Bounds on the magnetization of the extended Hubbard model on the orthogonal-dimer chain at n = 5/8

Spin-½ electrons move on an infinite one-dimensional lattice with sites A, B, C and D in each cell. Each cell's bonds, with the far end's cell offset in brackets, are of three types:
  α (sides): A–B, A–C, B–D, C–D, with t = 1
  β (dimers): B–C, with t = 2
  γ (dimers): D–A(1), with t = 2
Each site has three bonds.

  H = Σ_bonds [−t T_ij + V n_i n_j] + Σ_sites U d_i,

with T_ij = Σ_σ (c†_iσ c_jσ + h.c.), n_i = n_i↑ + n_i↓ and d_i = n_i↑ n_i↓. Here V = 1 and U = 2. There are n = 5/8 electrons per site, or 5/2 per cell. Let m be twice the total Sᶻ per site, and e(m) the lowest energy per site at that m. How large can m be in a ground state, with and without a field term −b m?

Bounds are rounded outwards (lower ones down, upper ones up), the lines' intercepts down and trial values Φ up. Percentages come from the printed numbers, and the percentage of saturation is rounded up.

Lower bounds come from Anderson's argument. In a symmetry-averaged state equivalent terms have equal means, so one cell of H − μ Σ n_i − 2bSᶻ has the same mean as any cluster operator h with the same total coefficient for each type of term. That mean is at least the lowest level of h over all particle numbers. The equivalent sites are A ~ D and B ~ C. The coefficients are optimized on the sites B0 C0 D0 A1, and then on A0 B0 C0 D0 A1 B1 C1 D1, there with T_ij and S_i·S_j allowed on further pairs (S_i the spin at i), in 9 s a point. Sites are named by position, so B1 is site B of cell 1. Upper bounds are from matrix-product states of bond dimension up to 56. The gap between the two is given relative to the energy 1.986 that the lowest trial state gains over uncorrelated sites, filled at random so as to minimize just the on-site terms. These have energy 0.586.

At m = 1/8, with sites numbered from 1 as listed, the coefficients on four sites, at μ = 0.85 and b = 0.92, round to
  h = −4(T_13 + T_23)/2 − 2 T_12 − 2 T_34 + 3.54 d_3 + 0.46 d_4 + 4(d_1 + d_2)/2 + 4(n_1 n_3 + n_2 n_3)/2 + n_1 n_2 + n_3 n_4 − 1.3 n_3 − 0.4 n_4 − 1.7(n_1 + n_2)/2 − 4.19 Sᶻ_3 + 0.51 Sᶻ_4 − 3.68(Sᶻ_1 + Sᶻ_2)/2.
With 0, 1, 2, … electrons the lowest levels are about 0.00, −6.72, −9.052, −9.055, −8.71, −5.39, 1.09, 9.72, 25.20. The proved minimum gives e ≥ [−9.0552 + 0.85 × 2.5 + 0.92 × 0.5]/4 ≥ −1.618.

At m = 1/2, the coefficients on four sites, at μ = 1.21 and b = 2.75, round to
  h = −4(T_13 + T_23)/2 − 2 T_12 − 2 T_34 + 2.91 d_3 + 1.09 d_4 + 4(d_1 + d_2)/2 + 4(n_1 n_3 + n_2 n_3)/2 + n_1 n_2 + n_3 n_4 − 1.96 n_3 − 0.46 n_4 − 2.42(n_1 + n_2)/2 − 8.47 Sᶻ_3 − 2.53 Sᶻ_4 − 11(Sᶻ_1 + Sᶻ_2)/2.
The levels are about 0.00, −9.20, −11.784, −11.781, −10.92, −8.18, −3.78, 5.91, 22.32. The proved minimum gives e ≥ [−11.7845 + 1.21 × 2.5 + 2.75 × 2]/4 ≥ −0.815.

The table's other lower bounds, including all those on 8 sites, come from separate certificates that are not shown. Unless stated otherwise, what follows uses the better lower bound in each row. Full polarization is m = 5/8. Each certificate holds at every m, as a line of slope b below e(m).
m | lower bound, 4 sites | lower bound, 8 sites | upper bound | gap | the better bound's line
0 | −1.679 | −1.457 | −1.400 | 2.9% | −1.457
1/8 | −1.618 | −1.430 | −1.370 | 3.0% | −1.532 + 0.809m
1/4 | −1.392 | −1.264 | −1.220 | 2.2% | −1.621 + 1.426m
3/8 | −1.158 | −1.063 | −1.034 | 1.5% | −1.966 + 2.406m
1/2 | −0.815 | −0.723 | −0.703 | 1.0% | −2.093 + 2.739m
5/8 | −0.471 | −0.381 | −0.369 | 0.60% | –
At full polarization any large enough b will do, so no line is listed.

Without a field, no line may lie above a trial energy at the ground state's m. Here the state with m = 0 reaches −1.400, so m ≤ (−1.400 + 1.621)/1.426 ≤ 0.16. That is 26% of saturation at most. By convexity and spin reversal e(0) is the minimum, so full polarization costs at least −0.381 + 1.400 = 1.019 and at most −0.369 + 1.457 = 1.088 per site. To beat the state with m = 3/8, saturation needs b ≥ (−0.381 + 1.034)/0.25 ≥ 2.612.

In a field, m minimizes e − bm. A line a + sm and a trial value Φ of e − bm then require a + (s − b)m ≤ Φ.
  At b = 0.5 the state with m = 1/8 reaches −1.432, so m ≤ (−1.432 + 1.621)/(1.426 − 0.5) ≤ 0.21.
  At b = 1.1 the state with m = 1/8 reaches −1.507, so m ≥ (−1.507 + 1.457)/(0 − 1.1) ≥ 0.04 and m ≤ (−1.507 + 1.621)/(1.426 − 1.1) ≤ 0.35.
  At b = 1.6 the state with m = 3/8 reaches −1.634, so m ≥ (−1.634 + 1.532)/(0.809 − 1.6) ≥ 0.12 and m ≤ (−1.634 + 2.093)/(2.739 − 1.6) ≤ 0.41.
  At b = 2.2 the state with m = 3/8 reaches −1.859, so m ≥ (−1.859 + 1.621)/(1.426 − 2.2) ≥ 0.30 and m ≤ (−1.859 + 2.093)/(2.739 − 2.2) ≤ 0.44.

Convexity also brackets the field that holds a given m between chords (lower limits under 0.01 are left out):
  m = 1/8: b ≤ (−1.034 + 1.430)/0.25 ≤ 1.59
  m = 1/4: b ≥ (−1.264 + 1.370)/0.125 ≥ 0.84 and b ≤ (−1.034 + 1.264)/0.125 ≤ 1.84
  m = 3/8: b ≥ (−1.063 + 1.220)/0.125 ≥ 1.25 and b ≤ (−0.369 + 1.063)/0.25 ≤ 2.78
  m = 1/2: b ≥ (−0.723 + 1.034)/0.125 ≥ 2.48 and b ≤ (−0.369 + 0.723)/0.125 ≤ 2.84